Glauber dynamics of the Ising ferromagnet in a field on the cubic lattice with a site on every edge

Every site of the cubic lattice with a site on every edge (each corner site has 6 neighbours; each edge site has 2 neighbours) has a spin + or −. A configuration's weight has a factor 3/2 per bond with equal spins and 2 per +. At rate 1 each site is redrawn given the rest. Bound the generator's least nonzero decay rate Δ, for all large periodic systems whose sides are multiples of 6 cells.

All bounds and ranges are rounded outwards (lower limits down, upper ones up). The percentage width comes from the printed bounds.

Dobrushin's bound. A one-site difference between two coupled copies heals at rate 1. It spreads to a neighbour no faster than its influence, the total variation by which it changes that neighbour's law. So Δ ≥ 1 − Σ influence. Throughout, outside neighbours are treated as independent, even if shared or adjacent, which only adds cases. A site's law, as one neighbour (the partner) changes, with one row for each value of its odds:
other neighbours | odds +:− without the partner | P(+) if the partner is +, − | influence (decimals rounded up)
corner site:
+++++ | 243:16 | 729/761, 81/89 | 0.0479
++++− | 27:4 | 81/89, 9/11 | 90/979
+++−− | 3:1 | 9/11, 2/3 | 5/33
++−−− | 4:3 | 2/3, 8/17 | 10/51
+−−−− | 16:27 | 8/17, 32/113 | 360/1921
−−−−− | 64:243 | 32/113, 128/857 | 0.1339
edge site:
+ | 3:1 | 9/11, 2/3 | 5/33
− | 4:3 | 2/3, 8/17 | 10/51
Here weighting corner and edge sites 7:4 multiplies each term by the neighbour's weight over the site's, and 1 − max((24/7)·10/51, (7/2)·10/51) gives Δ ≥ 16/51.

Pairs. Minus the generator is a sum H of projectors hₓ = 1 − (conditional average over site x), which commute unless adjacent, so H² ≥ H + Σ{h,h′} over bonds. Also {h,h′} ≥ −c(th + h′/t) for any t > 0, with c the two sites' maximal correlation given the rest. The largest distinct values:
their odds without each other | joint weights | c²
4:3, 4:3 | [[16,8], [8,9]] | 80²/(24·17·24·17) = 100/2601
So the largest c equals the largest influence, and this gains nothing on Dobrushin.

The coefficient of h may depend on the other sites, which h leaves alone. An exact check shows {h,h′} + ah + a′h′ ≥ 0 with these a, listed by the site's odds without its partner, for partner +, −:
corner site: 243:16 → 0.1, −0.03; 27:4 → 0.12, −0.01; 3:1 → 0.15, 0.03; 4:3 → 0.17, 0.06; 16:27 → 0.16, 0.09; 64:243 → 0.12, 0.1
edge site: 3:1 → 0.28, 0.17; 4:3 → 0.39, 0.28
Over its bonds, a site's a add up, for example, to −0.03 + 5·0.12 = 0.57 amid +++++− (corner); −2·0.01 + 4·0.15 = 0.58 amid ++++−− (corner); 3·0.03 + 3·0.17 = 0.6 amid +++−−− (corner); 4·0.06 + 2·0.16 = 0.56 amid ++−−−− (corner); 2·0.28 = 0.56 amid ++ (edge); 0.17 + 0.39 = 0.56 amid +− (edge); 2·0.28 = 0.56 amid −− (edge). The largest possible sum is 0.6, so Δ ≥ 0.4.

Clusters. A semidefinite program shares the products in H² among the bonds and the connected sets of k sites, so that each set's Σb{h,h′} + Σah is ≥ 0 for every boundary. Then Δ ≥ 1 − Σa, summed over the sets that contain a site.
k | shapes | boundary cases | Δ ≥ (each a constant) | Δ ≥ (each a depends on the neighbours) | unknowns in the latter | seconds
2 | 1 | 12 | 0.320 | 0.446 | 16 | 0.02
3 | 2 | 48 | 0.366 | 0.481 | 54 | 0.1
4 | 2 | 88 | 0.367 | 0.492 | 84 | 0.5
5 | 4 | 259 | 0.373 | 0.503 | 158 | 11
Without the positive products of non-neighbours, k = 5 gives 0.458.

Upper bound. Δ ≤ ⟨H²⟩/⟨H⟩ for any test function. Take Σεₓuₓ, with u = 1, −1 on +, − and ε of one sign, of size 2:1 on corner and edge sites. With dₓ = hₓuₓ, the ratio is 1 + 2Σ_bonds Re(ε*ε′)⟨dd′⟩/Σ_sites |ε|²⟨d²⟩. Each average lies between its extremes over all boundary conditions of a surrounding patch:
patch | ⟨d²⟩ corner | ⟨d²⟩ edge | ⟨dd′⟩ | Δ ≤
8 sites (0.02 s) | 0.41 to 0.632 | 0.647 to 0.858 | −0.118 to −0.063 | 0.704
10 sites (0.02 s) | 0.414 to 0.615 | 0.654 to 0.806 | −0.111 to −0.063 | 0.691
14 sites (0.03 s) | 0.421 to 0.585 | 0.669 to 0.724 | −0.0984 to −0.0656 | 0.652
20 sites (0.4 s) | 0.424 to 0.561 | 0.671 to 0.715 | −0.0921 to −0.0669 | 0.635
Per cell, the last is 1 + (−24·0.0669)/(4·0.561 + 3·0.715). So 0.503 ≤ Δ ≤ 0.635, a width of 21% of the upper bound.